The one-dimensional soft-Coulomb model of [He–H–He–H]²⁺

Four electrons on a continuous line repel by w(r) = 1/√(r² + 0.5625), in atomic units. Fixed nuclei of charges 2, 1, 2 and 1 at x = −3, −1, 1 and 3 attract each with v(x) = −2/√((x + 3)² + 0.5625) − 1/√((x + 1)² + 0.5625) − 2/√((x − 1)² + 0.5625) − 1/√((x − 3)² + 0.5625). E is the lowest singlet, and E′ the second singlet. Nuclear repulsion is not included.

Bounds, including those on v, orbital energies and Onsager's cost, are rounded outwards (lower ones down, upper ones up). Gaps and the percentage recovered come from the printed numbers.

Cutting the line at ±10 with Neumann conditions can only lower E, and v ≥ −0.654 outside. With one, two, three or four electrons out there, their repulsion dropped and the rest bounded as below, the energy is at least −8.642 − 0.654 = −9.296, −6.379 − 2 × 0.654 = −7.687, −3.480 − 3 × 0.654 = −5.442 or −4 × 0.654 = −2.616. So a lower bound for |x| < 10 holds on the whole line, up to −9.296.

At the nuclei, v(−3) = −8/3 − 1/√4.5625 − 2/√16.5625 − 1/√36.5625 = −3.792, v(−1) = −2/√4.5625 − 4/3 − 2/√4.5625 − 1/√16.5625 = −3.452, v(1) = −2/√16.5625 − 1/√4.5625 − 8/3 − 1/√4.5625 = −4.094 and v(3) = −2/√36.5625 − 1/√16.5625 − 2/√4.5625 − 4/3 = −2.846. Inside the cuts, orbitals 1 to 5 have energies of at least −3.480, −3.195, −2.721, −2.282, −1.795. Dropping w gives E ≥ −2 × 3.480 − 2 × 3.195 = −13.350.

Onsager: w is positive definite, so the four electrons with countercharges 1.2, 0.8, 1.2 and 0.5 at −3, −1, 1 and 3 have energy ≥ 0, self-terms included. In place of their repulsion, v becomes −0.8/√((x + 3)² + 0.5625) − 0.2/√((x + 1)² + 0.5625) − 0.8/√((x − 1)² + 0.5625) − 0.5/√((x − 3)² + 0.5625), at a cost of ½(4 + 1.2² + 0.8² + 1.2² + 0.5²)w(0) + 2.52w(2) + 1.84w(4) + 0.6w(6) ≤ 6.912. The new levels inside the cuts give E ≥ −2 × 1.257 − 2 × 1.062 − 6.912 = −11.550, recovering 60% of w's effect (about 3.02).

A preliminary trial state gives E ≤ −10.32. Bazley's inequality w ≥ P[P(w + c)⁻¹P]⁻¹P − c holds for any projection P and shift c > 0. If P keeps the orbital products with energy under the cutoff −10.32 + 6c, all others stay at or above −10.32, and a finite matrix gives the bound. Projected singly, the pairs in the orbitals (1,1,2,2), even or odd under exchange, would trade means for harmonic means:
pair | number | ⟨w⟩ | 1/⟨1/(w + 0.1)⟩ − 0.1
(1,1) even | 1 | 0.828 | 0.683
(1,2) odd | 3 | 0.472 − 0.118 ≈ 0.354 | 0.317
(1,2) even | 1 | 0.472 + 0.118 ≈ 0.590 | 0.437
(2,2) even | 1 | 0.750 | 0.551
First order is about −13.350 + 0.828 + 3 × 0.354 + 0.590 + 0.750 ≈ −10.120. The cutoff −9.72 keeps 106 singlets and gives −10.355. The best trial state's main configurations in the first eight orbitals have these uncertified weights.
orbitals | energy | in that matrix's lowest state | in the best trial state
(1,1,2,2) | −2 × 3.480 − 2 × 3.195 = −13.350 | 0.8143 | 0.8064
(1,2,2,3) | −3.480 − 2 × 3.195 − 2.721 = −12.591 | 0.0736 | 0.0723
(1,1,2,4) | −2 × 3.480 − 3.195 − 2.282 = −12.437 | 0.0486 | 0.0503
(1,2,2,4) | −3.480 − 2 × 3.195 − 2.282 = −12.152 | 0.0239 | 0.0262
(1,1,3,3) | −2 × 3.480 − 2 × 2.721 = −12.402 | 0.0070 | 0.0079
(1,1,2,3) | −2 × 3.480 − 3.195 − 2.721 = −12.876 | 0.0074 | 0.0062
(1,2,2,5) | −3.480 − 2 × 3.195 − 1.795 = −11.665 | 0.0052 | 0.0059
all others | – | 0.0200 | 0.0248

Rayleigh–Ritz with walls at ±10 gives upper bounds, and gaps are relative to w's effect, 3.02.
c | cutoff | Neumann states | lower | upper | gap | time
0.1 | −9.72 | 106 | −10.355 | −10.328 | 0.89% | 60 ms
0.3 | −8.52 | 291 | −10.343 | −10.331 | 0.40% | 0.11 s
0.7 | −6.12 | 1387 | −10.3359 | −10.3329 | 0.099% | 1.0 s
At the fixed cutoff −8.52, c = 0.015 gives −10.3480, c = 0.15 gives −10.3447, c = 0.3 gives −10.3425 and c = 0.33 gives only the omitted states' −8.52 − 6 × 0.33 = −10.5. Altogether −10.3359 ≤ E ≤ −10.3329.

The same method encloses the other state.
state | bound without w (inside the cuts) | main orbitals and weight | lower | upper | minus E
second singlet | −12.876 | (1,1,2,3), 56% | −9.8738 | −9.8689 | [0.4591, 0.4670]

Moving the four nuclei gives:
spacings | nuclear repulsion | that plus E | E′ − E
1, 1, 1 | 6w(1) + 5w(2) + 2w(3) = 7.7876 | [−5.3734, −5.3683] | [0.8345, 0.8476]
1.5, 1.5, 1.5 | 6w(1.5) + 5w(3) + 2w(4.5) = 5.6330 | [−5.9090, −5.9026] | [0.6224, 0.6349]
2, 2, 2 | 6w(2) + 5w(4) + 2w(6) = 4.36834 | [−5.9676, −5.9645] | [0.4591, 0.4670]
2.5, 2.5, 2.5 | 6w(2.5) + 5w(5) + 2w(7.5) = 3.5531 | [−5.914, −5.902] | [0.3487, 0.3690]
3.5, 3.5, 3.5 | 6w(3.5) + 5w(7) + 2w(10.5) = 2.5764 | [−5.782, −5.760] | [0.198, 0.236]
So along this path the total has a local minimum between (1.5, 1.5, 1.5) and (2.5, 2.5, 2.5).